Weighted cluster bounds for the Hubbard model on a chain with triangles and five sites per cell at n = 1

Spin-½ electrons move on an infinite one-dimensional lattice with sites A, B, C, D and E in each cell. Each cell's bonds, with the far end's cell offset in brackets, are of three types:
  α: A–B, B–C, B–E
  β: A–C, A–E, C–E
  γ: B–D, D–B(1)
Coordination numbers are 3 for A, C and E, 5 for B, and 2 for D.

  H = −Σ_bonds t T_ij + Σ_sites U d_i,

with T_ij = Σ_σ (c†_iσ c_jσ + h.c.), n_i = n_i↑ + n_i↓ and d_i = n_i↑ n_i↓. Here t = 1 and U = 12. There is n = 1 electron per site, and e is the ground-state energy per site. How well do clusters of 2 to 8 sites, and stars, bound e from below?

Bounds are rounded outwards (lower ones down, upper ones up), and levels are rounded down unless marked “about”. Unless stated otherwise, gaps and percentages come from the printed numbers.

Single bonds. Sharing each site's terms equally among its bonds writes H − μ Σ n_i, with μ = 6, as a sum of two-site operators h.
  α, 3 per cell (1 = A, 2 = B): h = −T_12 + 4 d_1 + 2.4 d_2 − 2 n_1 − 1.2 n_2. With N = 0 to 4 electrons the lowest levels are 0, −1.6 − 0.2√29 ≥ −2.6771, −1.6 − 0.4√41 ≥ −4.1613, −1.6 − 0.2√29 ≥ −2.6771 and 0.
  β, 3 per cell (1 = A, 2 = C): h = −T_12 + 4(d_1 + d_2) − 2(n_1 + n_2). The levels are 0, −3, −2 − 2√2 ≥ −4.8285, −3 and 0.
  γ, 2 per cell (1 = B, 2 = D): h = −T_12 + 2.4 d_1 + 6 d_2 − 1.2 n_1 − 3 n_2. The levels are 0, −2.1 − 0.1√181 ≥ −3.4454, −5, −2.1 − 0.1√181 ≥ −3.4454 and 0.
A cell has ⟨Σ n_i⟩ = 5, so e ≥ [3 × (−4.1613) + 3 × (−4.8285) + 2 × (−5) + 6 × 5]/5 ≥ −1.3939.

Stars. Give each site its own terms, with μ = 6, and half of each of its bonds. Its neighbours then enter through a single orbital 2, with hopping ½√(Σt²).
  A, C and E: Σt² = 3 × 1², so h = −√0.75 T_12 + 12 d_1 − 6 n_1, with lowest levels 0, −3 − 0.5√39 ≥ −6.1225, −3 − 2√3 ≥ −6.4642, −3 − 0.5√39 ≥ −6.1225 and 0 for N = 0 to 4.
  B: Σt² = 5 × 1², so h = −√1.25 T_12 + 12 d_1 − 6 n_1, with lowest levels 0, −3 − 0.5√41 ≥ −6.2016, −3 − √14 ≥ −6.7417, −3 − 0.5√41 ≥ −6.2016 and 0 for N = 0 to 4.
  D: Σt² = 2 × 1², so h = −√0.5 T_12 + 12 d_1 − 6 n_1, with lowest levels 0, −3 − 0.5√38 ≥ −6.0823, −3 − √11 ≥ −6.3167, −3 − 0.5√38 ≥ −6.0823 and 0 for N = 0 to 4.
So e ≥ [3 × (−6.4642) − 6.7417 − 6.3167 + 6 × 5]/5 = −0.4902.

Upper bounds come from trial states. Uncorrelated sites, filled at random so as to minimize just the on-site terms, have energy 0. A Hartree–Fock state (local spins up to 0.49, a net spin of 0.09 per site) gives e ≤ −0.19722. Matrix-product states of bond dimension 16 and 40 give e ≤ −0.25191 and −0.25273, the last with Sᶻ = 1/2 per cell. A gap is the distance from a lower bound to −0.25273, relative to the energy 0.25273 gained over the uncorrelated sites.

Anderson's clusters. Averaging a ground state over the lattice's symmetries keeps its energy and gives equivalent terms equal means. The equivalent sites are A ~ C ~ E. So if a cluster operator h has the same total coefficient, for each type of term, as one cell of H − μ Σ n_i, then 5e − 5μ = ⟨h⟩, which is at least the lowest level λ of h over all sectors of particle number and Sᶻ. Each bound has its own best μ, and a cluster's means refer to a mixture of the lowest states of h with the right density. Several clusters (I, II, …) may share h, and then their λ add. In equal sharing, each of them counts once for every symmetric copy that it has per cell. The table gives the lower bound on e when each total is shared equally, and when the shares are optimized. Sites are named by position, so B1 is site B of cell 1.
row | sites | shape | bonds | largest sector | equal weights | optimized | gap | seconds
(a) | A0 B0 C0; A0 B0 D0 | triangle; path | 2α 1β; 1α 1γ | 9 | −0.95658 | −0.67162 | 166% | 0.1
(b) | A0 B0 C0; B0 D0 B1 | triangle; path | 2α 1β; 2γ | 9 | −0.59449 | −0.56998 | 126% | 0.1
(c) | A0 B0 C0 D0 | triangle, one dangling site | 2α 1β 1γ | 36 | −0.65995 | −0.65995 | 161% | <0.1
(d) | A0 B0 C0 D0 E0 | four triangles, one dangling site | 3α 3β 1γ | 100 | −0.39177 | −0.39177 | 55% | <0.1
(e) | D0 A1 B1 C1 D1 E1 | four triangles, two dangling sites | 3α 3β 2γ | 400 | −0.28714 | −0.28714 | 14% | 0.2
(f) | B0 D0 A1 B1 C1 D1 E1 | four triangles, three dangling sites | 3α 3β 3γ | 1225 | −0.31594 | −0.26264 | 3.9% | 1
(g) | A0 B0 C0 D0 E0 A1 B1 C1 | five triangles | 5α 4β 2γ | 4900 | −0.34997 | −0.30237 | 20% | 4
(h) | B0 D0 A1 B1 C1 D1 E1 B2 | four triangles, four dangling sites | 3α 3β 4γ | 4900 | −0.32855 | −0.25997 | 2.9% | 4
With equal weights (c), (f), (g) and (h) each lose to some smaller cluster. Optimized, (f) with 7 sites beats every equal-weight row. At equal size, optimized (h) beats (g) despite having fewer bonds.

Number the sites as listed, from 1. Row (a) has bonds α 12 23, β 13 in I and α 12, γ 23 in II. Its optimized weights, at μ = 9.03, round to
  h on I = −2.61(T_12 + T_23)/2 − 3 T_13 + 36.01(d_1 + d_3)/2 + 0.02 d_2 − 27.12(n_1 + n_3)/2 − 0.14 n_2.
  h on II = −0.39 T_12 − 2 T_23 − 0.01 d_1 + 11.98 d_2 + 12 d_3 + 0.03 n_1 − 8.89 n_2 − 9.03 n_3.
With 0, 1, 2, … electrons the lowest levels are about 0.00, −16.76, −29.365, −29.366, −29.371, −25.94, −18.49 on I; 0.00, −10.97, −19.149, −19.142, −19.139, −16.86, −11.81 on II. The proved minima give e ≥ [−29.37059 − 19.14927 + 9.03 × 5]/5 ≥ −0.67398. A separate certificate, not shown, has less rounded coefficients, and its own minima over all particle numbers give −0.67162.

Row (b) has bonds α 12 23, β 13 in I and γ 12 23 in II. Its optimized weights, at μ = 9.03, round to
  h on I = −3(T_12 + T_23)/2 − 3 T_13 + 36(d_1 + d_3)/2 + 1.91 d_2 − 27.09(n_1 + n_3)/2 − 0.22 n_2.
  h on II = −2(T_12 + T_23)/2 + 10.09(d_1 + d_3)/2 + 12 d_2 − 8.81(n_1 + n_3)/2 − 9.03 n_2.
The levels are about 0.00, −16.82, −29.474, −29.474, −27.86, −24.17, −16.71 on I; 0.00, −9.43, −14.45, −18.528, −18.37, −17.23, −13.59 on II. The proved minima give e ≥ [−29.47416 − 18.52817 + 9.03 × 5]/5 ≥ −0.57047. A separate certificate with less rounded coefficients gives −0.56998.

Row (h) has bonds α 34 45 47, β 35 37 57, γ 12 24 46 68. In its certificate, at μ = 6.1, h is the sum over rows of the coefficient times the average of the operators.
operators | equal share | mean at equal shares (uncertified) | optimized coefficient, rounded
T_ij on γ bonds, total −2:
  T_12, T_68 | 1/2 | 0.73 | −0.414
  T_24, T_46 | 1/2 | 0.29 | −1.586
d_i on B, total 12:
  d_1, d_8 | 2/3 | 0.02 | −0.106
  d_4 | 1/3 | 0.05 | 12.106
n_i on B, total −6.1:
  n_1, n_8 | 2/3 | 1.00 | 0.054
  n_4 | 1/3 | 1.00 | −6.154
The terms that leave no choice add −3(T_34 + T_45 + T_47)/3 − 3(T_35 + T_37 + T_57)/3 + 36(d_3 + d_5 + d_7)/3 + 12(d_2 + d_6)/2 − 18.3(n_3 + n_5 + n_7)/3 − 6.1(n_2 + n_6)/2.
The levels are about 0.00, −9.17, −17.07, −21.67, −25.86, −29.09, −31.796, −31.800, −31.800, −31.799, −31.795, −29.14, −26.04, −21.97, −15.07, −8.17, −1.00. The proved minimum gives e ≥ [−31.80016 + 6.1 × 5]/5 ≥ −0.26004. A separate certificate with less rounded coefficients gives −0.25997. Equal weights let ⟨T_12⟩ exceed ⟨T_24⟩ by 0.44, and the optimum brings both to about 0.43.

Reweighting (h) gains 0.06858, or 90% of its gap at equal weights. By the unrounded bounds of separate runs, reweighting only T_ij gives 19% of that gain, only d_i gives 8% and only n_i gives under 1%. Reweighting all but T_ij gives 18%, all but d_i gives 19% and all but n_i gives 52%.

The gap 0.00724 of (h) splits among the terms of H by the difference of their uncertified means:
term | coefficient per site | mean in the bound | in the best trial state | part of the gap
T_ij on α bonds | −0.6 | 0.2467 | 0.2403 | 0.0038
T_ij on β bonds | −0.6 | 0.3037 | 0.3045 | −0.0005
T_ij on γ bonds | −0.4 | 0.4290 | 0.3991 | 0.0120
d_i on A, C and E | 7.2 | 0.0168 | 0.0166 | −0.0014
d_i on B | 2.4 | 0.0327 | 0.0306 | −0.0050
d_i on D | 2.4 | 0.0178 | 0.0171 | −0.0017

Result: −0.25997 ≤ e ≤ −0.25273, a gap of 2.9%. The lower bound comes from the separate certificate for row (h). The best mean-field energy found, −0.19722, is too high by 0.05551 to 0.06275.